Moment hierarchy for a compass–Γ-type model on the Shastry–Sutherland lattice, K = (1, 1), Γ = 0.5

Spins 1/2 with Pauli matrices σ = (X, Y, Z) sit on the infinite Shastry–Sutherland lattice (a square lattice with orthogonal diagonal dimers, equivalent to the tiling 3².4.3.4). Its 2D cell has four sites (A1 to A4), and A2(−1,0) is A2 shifted by (−1,0) cells. Each cell's ten bonds form two symmetry classes:
class 1, K₁ = 1: x-bonds A1–A2, A1–A2(−1,0), A1–A3, A1–A3(0,1), A2–A4, A2–A4(0,1), A3–A4, A3–A4(−1,0) (making a connected net)
class 2, K₂ = 1: y-bonds A1–A4(−1,1), A2–A3 (making dimers)
H = Σ K σᵞᵢσᵞⱼ + Γ Σ (σᵅᵢσᵝⱼ + σᵝᵢσᵅⱼ) counts each bond once, with Γ = 0.5. Here γ is the bond's own axis, and α and β are the other two. Bound the ground-state energy per site, e.

Bounds and proved ranges are rounded outwards (lower ends down, upper ends up). Gaps and percentages come from the printed numbers.

Let k₁, k₂ be the means of ⟨σᵞσᵞ⟩ over each class and g₁, g₂ those of ⟨σᵅσᵝ + σᵝσᵅ⟩ over each class. Then e = 2k₁ + 0.5 k₂ + g₁ + 0.25 g₂. One bond is diagonal in Bell states, with levels −1, −1, 0, 2. Term by term, e ≥ −(5/2) × 1 = −2.5000.

Any state bounds e from above. These repeat a unit along the given cell vectors, perhaps with commuting or disjoint gates on top, so that interval arithmetic can evaluate them on the infinite lattice.
optimized unit | repeated by | e ≤
four unentangled spins | (1,0) (0,1) | −2.0380
four spins with 10 commuting gates exp(−iθSᶻSᶻ), one a bond, in local axes | (1,0) (0,1) | −2.0617
one 16-site cluster | (2,−2) (1,1) | −2.0589
one 16-site cluster joined by four 4-site gates | (2,−2) (1,1) | −2.0621

The matrix ⟨P†Q⟩ over any list of operators is positive semidefinite in every state. A ground state averaged over symmetries keeps its energy, so entries can be equated under translations and 8 point operations, and many vanish or coincide by spin symmetries and time reversal. Optimizing over the remaining entries, or moments, is a semidefinite program, whose dual certificate is verified in interval arithmetic. The list is centred on A1, with 1 included, and reach is the sum of an operator's sites' distances from the centre, in bonds. For example, with A1, A2, A4(−1,1), A3 as sites 0 to 3, the matrix's real part includes
P \ Q | X₀ | X₁ | X₃ | iZ₀Z₁ | iZ₀Z₃
X₀ | 1 | k₁ | k₁ | ⟨Y₀Z₁⟩ | ⟨Y₀Z₁⟩
X₁ | k₁ | 1 | ⟨X₁X₃⟩ | ⟨Z₀Y₁⟩ | 0
X₃ | k₁ | ⟨X₁X₃⟩ | 1 | 0 | ⟨Z₀Y₁⟩
iZ₀Z₁ | ⟨Y₀Z₁⟩ | ⟨Z₀Y₁⟩ | 0 | 1 | ⟨Z₁Z₃⟩
iZ₀Z₃ | ⟨Y₀Z₁⟩ | 0 | ⟨Z₀Y₁⟩ | ⟨Z₁Z₃⟩ | 1

rung | operators added (how many) | moments | e ≥ | relative gap to −2.0621 | uncertified k₁, k₂, g₁, g₂ | seconds
1 | X, Y, Z to reach 1 (18); H's own bond strings to reach 1 (15) | 45 | −2.0891 | 1.3% | −0.95, −0.23, −0.02, −0.20 | <0.1
2 | X, Y, Z to reach 2 (51); H's own bond strings to reach 3 (66) | 488 | −2.0867 | 1.2% | −0.96, −0.22, −0.02, −0.19 | 0.3
3 | other Pauli strings on bonds to reach 2 (48) | 1334 | −2.0683 | 0.30% | −0.96, −0.14, −0.02, −0.22 | 2
4 | X, Y, Z to reach 6 (339); H's own bond strings to reach 4 (93) | 2623 | −2.0660 | 0.19% | −0.96, −0.13, −0.02, −0.23 | 26

Starting from rung 3's −2.0683, each group of operators is either dropped or extended by one shell, and the extensions' gains were used to choose rung 4:
operators | e ≥ if dropped | next reach (how many) | moments | e ≥ if extended
X, Y, Z | −2.0857 | 3 (99) | 1487 | −2.0671
H's own bond strings | −2.0686 | 4 (93) | 1705 | −2.0683
other Pauli strings on bonds | −2.0867 | 3 (132) | 3129 | −2.0679
Dropping other Pauli strings on bonds costs most, 0.0184 or 297% of that rung's gap. Of the extensions that were run, that of X, Y, Z gains most, 0.0012 or 19% of that rung's gap.

Rung 4 raises the −2.5000 found by hand to −2.0660, with a separate certificate that isn't printed. So −2.0660 ≤ e ≤ −2.0621, which is 0.0241 to 0.0280 below the unentangled state's −2.0380. Diagonalizing 16 sites with periods (2,0) (0,2) gives an uncertified −2.0623. Minimizing and maximizing a mean under rung 3 and e ≤ −2.0621 bounds it too.
symmetry-averaged mean | rung 4, uncertified | best trial state | proved range
k₁ | −0.963 | −0.966 | −0.982 to −0.934
k₂ | −0.128 | −0.110 | −0.203 to −0.073
g₁ | −0.018 | −0.016 | not run
g₂ | −0.230 | −0.238 | −0.331 to −0.118

At other values of Γ, rung 3 and a state with commuting gates, its repeating unit and angles chosen afresh for each row, give these bounds, beside the rung's uncertified means:
Γ | e ≥ | e ≤ | relative gap | k₁ | k₂ | g₁ | g₂
−0.1 | −2.0382 | −2.0322 | 0.30% | −0.98 | −0.15 | 0.001 | 0.04
0.1 | −2.0382 | −2.0322 | 0.30% | −0.98 | −0.15 | −0.001 | −0.04
0.3 | −2.0471 | −2.0408 | 0.31% | −0.98 | −0.15 | −0.01 | −0.12
0.7 | −2.1125 | −2.1065 | 0.28% | −0.92 | −0.11 | −0.06 | −0.39
0.9 | −2.2096 | −2.2068 | 0.13% | −0.79 | 0.01 | −0.20 | −0.65
1.3 | −2.7726 | −2.7354 | 1.4% | −0.21 | 0.43 | −0.76 | −0.91